Bazley's projection for a perturbed oscillator in two dimensions

(a) A particle in two dimensions has H = −∇² + V with V = V₀ + P, V₀ = 4r² and P = 1/(r⁴ + 1) (ħ²/2m = 1). E₀ is its lowest energy. Bound E₀ from below using only matrix elements of 1/P.
(b) As in (a), with P = 6/(r⁴ + 1).

Bounds are rounded outwards (lower ones down, upper ones up). Gaps and percentages come from the rounded numbers as printed.

(a) The ground state has no node, so work among radial states. Here ∇²ψ = ψ″ + ψ′/r, with weight r.

With V₀ alone the levels are eₙ = 2(4n + 2), so E₀ ≥ 4. As P > 0, Cauchy–Schwarz gives P ≥ Σ|φᵢ⟩(M⁻¹)ᵢⱼ⟨φⱼ| over the first few eigenfunctions, with Mᵢⱼ = (φᵢ, φⱼ/P). This leaves all other levels unmoved. Here 1/P = r⁴ + 1. In units of ‖φ₀‖², integrals are averages over e^(−2r²), with ⟨rⁿ⁺²⟩/⟨rⁿ⟩ = (n + 2)/4.

Start with φ₀ = e^(−r²):
  M₀₀ = ⟨1 + r⁴⟩ = 1 + 1/2 = 3/2
The lowest level moves to 4 + 2/3 = 14/3, which is under e₁ = 12 and so bounds E₀.

Add φ₁ = (1 − 2r²)e^(−r²), of energy 12 and squared norm 1:
  M₀₁ = ⟨1 − 2r² + r⁴ − 2r⁶⟩ = 1 − 1 + 1/2 − 3/2 = −1
  M₁₁ = ⟨1 − 4r² + 5r⁴ − 4r⁶ + 4r⁸⟩ = 1 − 2 + 5/2 − 3 + 6 = 9/2
On this span the operator is diag(e) + M⁻¹diag(‖φ‖²) = [[110/23, 4/23], [4/23, 282/23]]. Its characteristic equation 23E² − 392E + 1348 = 0 has no root below 4.778, which is under e₂ = 20 and so bounds E₀.

Add φ₂ = (1 − 4r² + 2r⁴)e^(−r²), of energy 20 and squared norm 1:
  M₀₂ = ⟨1 − 4r² + 3r⁴ − 4r⁶ + 2r⁸⟩ = 1 − 2 + 3/2 − 3 + 3 = 1/2
  M₁₂ = ⟨1 − 6r² + 11r⁴ − 10r⁶ + 10r⁸ − 4r¹⁰⟩ = 1 − 3 + 11/2 − 15/2 + 15 − 15 = −4
  M₂₂ = ⟨1 − 8r² + 21r⁴ − 24r⁶ + 24r⁸ − 16r¹⁰ + 4r¹²⟩ = 1 − 4 + 21/2 − 18 + 36 − 60 + 45 = 21/2
On this span the operator is diag(e) + M⁻¹diag(‖φ‖²) = [[753/157, 34/157, 7/157], [34/157, 1946/157, 22/157], [7/157, 22/157, 3163/157]]. Its characteristic equation 157E³ − 5862E² + 63698E − 187868 = 0 has no root below 4.7899, which is under e₃ = 28 and so bounds E₀.

Upper bound. Take ψ = (1 + r² + r⁴ + r⁶)φ with φ = e^(−5r²/2), where the prefactor cancels the denominator of P. Averaging over the normalized φ², ⟨rⁿ⁺²⟩/⟨rⁿ⟩ = (n + 2)/10, so ⟨r²⟩ = 1/5, ⟨r⁴⟩ = 2/25, ⟨r⁶⟩ = 6/125, ⟨r⁸⟩ = 24/625, ⟨r¹⁰⟩ = 24/625, ⟨r¹²⟩ = 144/3125 and ⟨r¹⁴⟩ = 1008/15625. Then
  norm = ⟨r¹² + 2r¹⁰ + 3r⁸ + 4r⁶ + 3r⁴ + 2r² + 1⟩ = 144/3125 + 48/625 + 72/625 + 24/125 + 6/25 + 2/5 + 1 = 6469/3125
  kinetic = ⟨25r¹⁴ − 10r¹² + 11r¹⁰ + 28r⁸ − 5r⁶ + 6r⁴ + 9r²⟩ = 1008/625 − 288/625 + 264/625 + 672/625 − 6/25 + 12/25 + 9/5 = 2931/625
  potential = ⟨4r¹⁴ + 8r¹² + 12r¹⁰ + 17r⁸ + 14r⁶ + 10r⁴ + 6r² + 1⟩ = 4032/15625 + 1152/3125 + 288/625 + 408/625 + 84/125 + 4/5 + 6/5 + 1 = 84567/15625
and E₀ ≤ (2931/625 + 84567/15625)/(6469/3125) < 4.8800.

So 4.7899 ≤ E₀ ≤ 4.8800, a gap of 11% of the shift that P causes (0.792). Numerically (uncertified) E₀ ≈ 4.79161. On the same scale the lower bounds 4.0000, 4.6666, 4.7780 and 4.7899 miss it by 100%, 16%, 1.7% and 0.22%, and the upper by 11%.

(b) With V₀ alone the levels are eₙ = 2(4n + 2), so E₀ ≥ 4. Here 1/P = r⁴/6 + 1/6.

Start with φ₀ = e^(−r²):
  M₀₀ = ⟨1/6 + r⁴/6⟩ = 1/6 + 1/12 = 1/4
The lowest level moves to 4 + 4 = 8, which is under e₁ = 12 and so bounds E₀.

Add φ₁ = (1 − 2r²)e^(−r²), of energy 12 and squared norm 1:
  M₀₁ = ⟨1/6 − r²/3 + r⁴/6 − r⁶/3⟩ = 1/6 − 1/6 + 1/12 − 1/4 = −1/6
  M₁₁ = ⟨1/6 − 2r²/3 + 5r⁴/6 − 2r⁶/3 + 2r⁸/3⟩ = 1/6 − 1/3 + 5/12 − 1/2 + 1 = 3/4
On this span the operator is diag(e) + M⁻¹diag(‖φ‖²) = [[200/23, 24/23], [24/23, 312/23]]. Its characteristic equation 23E² − 512E + 2688 = 0 has no root below 8.481, which is under e₂ = 20 and so bounds E₀.

Add φ₂ = (1 − 4r² + 2r⁴)e^(−r²), of energy 20 and squared norm 1:
  M₀₂ = ⟨1/6 − 2r²/3 + r⁴/2 − 2r⁶/3 + r⁸/3⟩ = 1/6 − 1/3 + 1/4 − 1/2 + 1/2 = 1/12
  M₁₂ = ⟨1/6 − r² + 11r⁴/6 − 5r⁶/3 + 5r⁸/3 − 2r¹⁰/3⟩ = 1/6 − 1/2 + 11/12 − 5/4 + 5/2 − 5/2 = −2/3
  M₂₂ = ⟨1/6 − 4r²/3 + 7r⁴/2 − 4r⁶ + 4r⁸ − 8r¹⁰/3 + 2r¹²/3⟩ = 1/6 − 2/3 + 7/4 − 3 + 6 − 10 + 15/2 = 7/4
On this span the operator is diag(e) + M⁻¹diag(‖φ‖²) = [[1378/157, 204/157, 42/157], [204/157, 2256/157, 132/157], [42/157, 132/157, 3278/157]]. Its characteristic equation 157E³ − 6912E² + 95288E − 406848 = 0 has no root below 8.489, which is under e₃ = 28 and so bounds E₀.

Upper bound. Take ψ = (1 + r² + r⁴ + r⁶)φ with φ = e^(−2r²), where the prefactor cancels the denominator of P. Averaging over the normalized φ², ⟨rⁿ⁺²⟩/⟨rⁿ⟩ = (n + 2)/8, so ⟨r²⟩ = 1/4, ⟨r⁴⟩ = 1/8, ⟨r⁶⟩ = 3/32, ⟨r⁸⟩ = 3/32, ⟨r¹⁰⟩ = 15/128, ⟨r¹²⟩ = 45/256 and ⟨r¹⁴⟩ = 315/1024. Then
  norm = ⟨r¹² + 2r¹⁰ + 3r⁸ + 4r⁶ + 3r⁴ + 2r² + 1⟩ = 45/256 + 15/64 + 9/32 + 3/8 + 3/8 + 1/2 + 1 = 753/256
  kinetic = ⟨16r¹⁴ − 16r¹² + 4r¹⁰ + 16r⁸ − 8r⁶ + 4r²⟩ = 315/64 − 45/16 + 15/32 + 3/2 − 3/4 + 1 = 277/64
  potential = ⟨4r¹⁴ + 8r¹² + 12r¹⁰ + 22r⁸ + 24r⁶ + 20r⁴ + 16r² + 6⟩ = 315/256 + 45/32 + 45/32 + 33/16 + 9/4 + 5/2 + 4 + 6 = 5339/256
and E₀ ≤ (277/64 + 5339/256)/(753/256) = 2149/251 < 8.562.

So 8.489 ≤ E₀ ≤ 8.562, a gap of 1.6% of the shift that P causes (4.50). Numerically (uncertified) E₀ ≈ 8.5049. On the same scale the lower bounds 4.000, 8.000, 8.481 and 8.489 miss it by 100%, 11%, 0.53% and 0.35%, and the upper by 1.3%.